A rank-one comparison for the transverse-field Ising model on a graph of six sites and ten bonds

Each site has a spin ½ with Pauli matrices X, Y, Z, and a string is a product of these. Enclose the lowest eigenvalue E₀ of
  (a) H = Z₁Z₂ + 2Z₁Z₃ + 2Z₂Z₃ + Z₂Z₄ + Z₂Z₅ + Z₃Z₄ + Z₃Z₅ + 2Z₄Z₅ + Z₄Z₆ + 2Z₅Z₆ − 4X₁ − 5X₂ − 4X₃ − 5X₄ − 4X₅ − 4X₆
  (b) H = Z₁Z₂ + Z₁Z₃ + Z₂Z₃ + Z₂Z₄ + Z₂Z₅ + Z₃Z₄ + Z₃Z₅ + Z₄Z₅ + Z₄Z₆ + Z₅Z₆ − 5X₁ − 5X₂ − 5X₃ − 5X₄ − 5X₅ − 5X₆
  (c) H = −Z₁Z₂ − Z₁Z₃ − Z₂Z₃ − 2Z₂Z₄ − 2Z₂Z₅ − 2Z₃Z₄ − 2Z₃Z₅ − Z₄Z₅ − Z₄Z₆ − Z₅Z₆ − 3X₁ − 3X₂ − 3X₃ − 3X₄ − 3X₅ − 3X₆

Bounds, including intermediate ones, are rounded outwards (lower ones down, upper ones up). Percentages come from the rounded numbers as printed.

(a) Write H = T + V, with T the field. Flipping all spins changes neither. In the Z basis and in binary order from all up, with the first spin kept up, V = 14, 8, 2, 4, 4, 2, 0, 6, 2, −4, −6, −4, −4, −6, −4, 2, 4, −2, −4, −2, −2, −4, −2, 4, 0, −6, −4, −2, −2, −4, 2, 8. Adding the two minima gives E₀ ≥ −26 − 6 = −32.

By Perron–Frobenius the ground state is even under that flip, and an even excitation of T's ground state φ reverses at least two X's. In the even sector, T's lowest level is −26 and its next is Δ = 2(4 + 4) = 16 higher, so there T ≥ −10 − 16|φ⟩⟨φ|. With D = V + 17.12, this gives H + 27.12 ≥ D − Δ|φ⟩⟨φ|. As D is positive, the right side is nonnegative just when ⟨φ|D⁻¹|φ⟩ ≤ 1/Δ, and φ weights all configurations equally. Counting equal values of V together, 32⟨φ|D⁻¹|φ⟩ is
  3/11.12 + 8/13.12 + 6/15.12 + 2/17.12 + 5/19.12 + 4/21.12 + 1/23.12 + 2/25.12 + 1/31.12 ≤ 1.9991 ≤ 32/16,
which proves E₀ ≥ −27.12.

For an upper bound, take these blocks side by side (unnormalized, with Z = 1 on ↑):
  3|↑↑↑⟩ + 5|↑↑↓⟩ + 4|↑↓↑⟩ + 4|↑↓↓⟩ + 4|↓↑↑⟩ + 4|↓↑↓⟩ + 5|↓↓↑⟩ + 3|↓↓↓⟩ on sites 1, 2 and 3, with ⟨X₁⟩ = ⟨X₂⟩ = 32/33, ⟨Z₂⟩ = ⟨Z₃⟩ = 0, ⟨X₃⟩ = 31/33, ⟨Z₁Z₂⟩ = 1/33, ⟨Z₁Z₃⟩ = ⟨Z₂Z₃⟩ = −8/33
  3|↑↑↑⟩ + 4|↑↑↓⟩ + 5|↑↓↑⟩ + 4|↑↓↓⟩ + 4|↓↑↑⟩ + 5|↓↑↓⟩ + 4|↓↓↑⟩ + 3|↓↓↓⟩ on sites 4, 5 and 6, with ⟨X₄⟩ = ⟨X₆⟩ = 32/33, ⟨Z₄⟩ = ⟨Z₅⟩ = 0, ⟨X₅⟩ = 31/33, ⟨Z₄Z₅⟩ = ⟨Z₅Z₆⟩ = −8/33, ⟨Z₄Z₆⟩ = 1/33
A term's mean is the product of its parts' means in the blocks. This gives ⟨H⟩ = 1/33 + 2·(−8/33) + 2·(−8/33) + 2·(−8/33) + 1/33 + 2·(−8/33) − 4·(32/33) − 5·(32/33) − 4·(31/33) − 5·(32/33) − 4·(31/33) − 4·(32/33) = −886/33 ≤ −26.8484.

Hence −27.12 ≤ E₀ ≤ −26.8484, a gap of 32% of the trial energy's depth below the lowest level of the field alone (at −26). Numerically (uncertified) E₀ ≈ −27.0354, so the upper bound has 69% of the slack.

(b) Now V = 10, 6, 2, 2, 2, 2, −2, 2, 2, −2, −2, −2, −2, −2, −2, 2, 2, −2, −2, −2, −2, −2, −2, 2, −2, −6, −2, −2, −2, −2, 2, 6. Adding the two minima gives E₀ ≥ −30 − 6 = −36.

In the even sector, T's lowest level is −30 and its next is Δ = 2(5 + 5) = 20 higher, so there T ≥ −10 − 20|φ⟩⟨φ|. With D = V + 20.44, this gives H + 30.44 ≥ D − Δ|φ⟩⟨φ|. Then 32⟨φ|D⁻¹|φ⟩ is
  1/14.44 + 18/18.44 + 10/22.44 + 2/26.44 + 1/30.44 ≤ 1.5996 ≤ 32/20,
which proves E₀ ≥ −30.44.

For an upper bound, take these blocks side by side:
  4|↑↑↑⟩ + 5|↑↑↓⟩ + 5|↑↓↑⟩ + 5|↑↓↓⟩ + 5|↓↑↑⟩ + 5|↓↑↓⟩ + 5|↓↓↑⟩ + 4|↓↓↓⟩ on sites 1, 2 and 3, with ⟨X₁⟩ = ⟨X₂⟩ = ⟨X₃⟩ = 90/91, ⟨Z₂⟩ = ⟨Z₃⟩ = 0, ⟨Z₁Z₂⟩ = ⟨Z₁Z₃⟩ = ⟨Z₂Z₃⟩ = −9/91
  4|↑↑↑⟩ + 5|↑↑↓⟩ + 5|↑↓↑⟩ + 5|↑↓↓⟩ + 5|↓↑↑⟩ + 5|↓↑↓⟩ + 5|↓↓↑⟩ + 4|↓↓↓⟩ on sites 4, 5 and 6, with ⟨X₄⟩ = ⟨X₅⟩ = ⟨X₆⟩ = 90/91, ⟨Z₄⟩ = ⟨Z₅⟩ = 0, ⟨Z₄Z₅⟩ = ⟨Z₄Z₆⟩ = ⟨Z₅Z₆⟩ = −9/91
This gives ⟨H⟩ = −9/91 − 9/91 − 9/91 − 9/91 − 9/91 − 9/91 − 5·(90/91) − 5·(90/91) − 5·(90/91) − 5·(90/91) − 5·(90/91) − 5·(90/91) = −2754/91 ≤ −30.2637.

Hence −30.44 ≤ E₀ ≤ −30.2637, a gap of 67% of the trial energy's depth below the lowest level of the field alone (at −30). Numerically E₀ ≈ −30.4291, so the upper bound has 94% of the slack.

(c) Now V = −14, −10, −2, −2, −2, −2, 6, 2, −2, 2, 2, 2, 2, 2, 2, −2, −2, 2, 2, 2, 2, 2, 2, −2, 6, 10, 2, 2, 2, 2, −6, −10. Adding the two minima gives E₀ ≥ −18 − 14 = −32.

In the even sector, T's lowest level is −18 and its next is Δ = 2(3 + 3) = 12 higher, so there T ≥ −6 − 12|φ⟩⟨φ|. With D = V + 15.81, this gives H + 21.81 ≥ D − Δ|φ⟩⟨φ|. Then 32⟨φ|D⁻¹|φ⟩ is
  1/1.81 + 2/5.81 + 1/9.81 + 8/13.81 + 17/17.81 + 2/21.81 + 1/25.81 ≤ 2.6630 ≤ 32/12,
which proves E₀ ≥ −21.81.

For an upper bound, take these blocks side by side:
  2|↑⟩ + |↓⟩ on site 1, with ⟨X₁⟩ = 4/5, ⟨Z₁⟩ = 3/5
  7|↑↑⟩ + 2|↑↓⟩ + 2|↓↑⟩ + |↓↓⟩ on sites 2 and 5, with ⟨X₂⟩ = ⟨X₅⟩ = 16/29, ⟨Z₂⟩ = ⟨Z₅⟩ = 24/29, ⟨Z₂Z₅⟩ = 21/29
  7|↑↑⟩ + 2|↑↓⟩ + 2|↓↑⟩ + |↓↓⟩ on sites 3 and 4, with ⟨X₃⟩ = ⟨X₄⟩ = 16/29, ⟨Z₃⟩ = ⟨Z₄⟩ = 24/29, ⟨Z₃Z₄⟩ = 21/29
  2|↑⟩ + |↓⟩ on site 6, with ⟨X₆⟩ = 4/5, ⟨Z₆⟩ = 3/5
This gives ⟨H⟩ = −(3/5)·(24/29) − (3/5)·(24/29) − (24/29)·(24/29) − 2·(24/29)·(24/29) − 2·(21/29) − 2·(21/29) − 2·(24/29)·(24/29) − (24/29)·(24/29) − (24/29)·(3/5) − (24/29)·(3/5) − 3·(4/5) − 3·(16/29) − 3·(16/29) − 3·(16/29) − 3·(16/29) − 3·(4/5) ≤ −20.4128.

Hence −21.81 ≤ E₀ ≤ −20.4128, a gap of 58% of the trial energy's depth below the lowest level of the field alone (at −18). Numerically E₀ ≈ −21.1094, so the lower bound has 50% of the slack.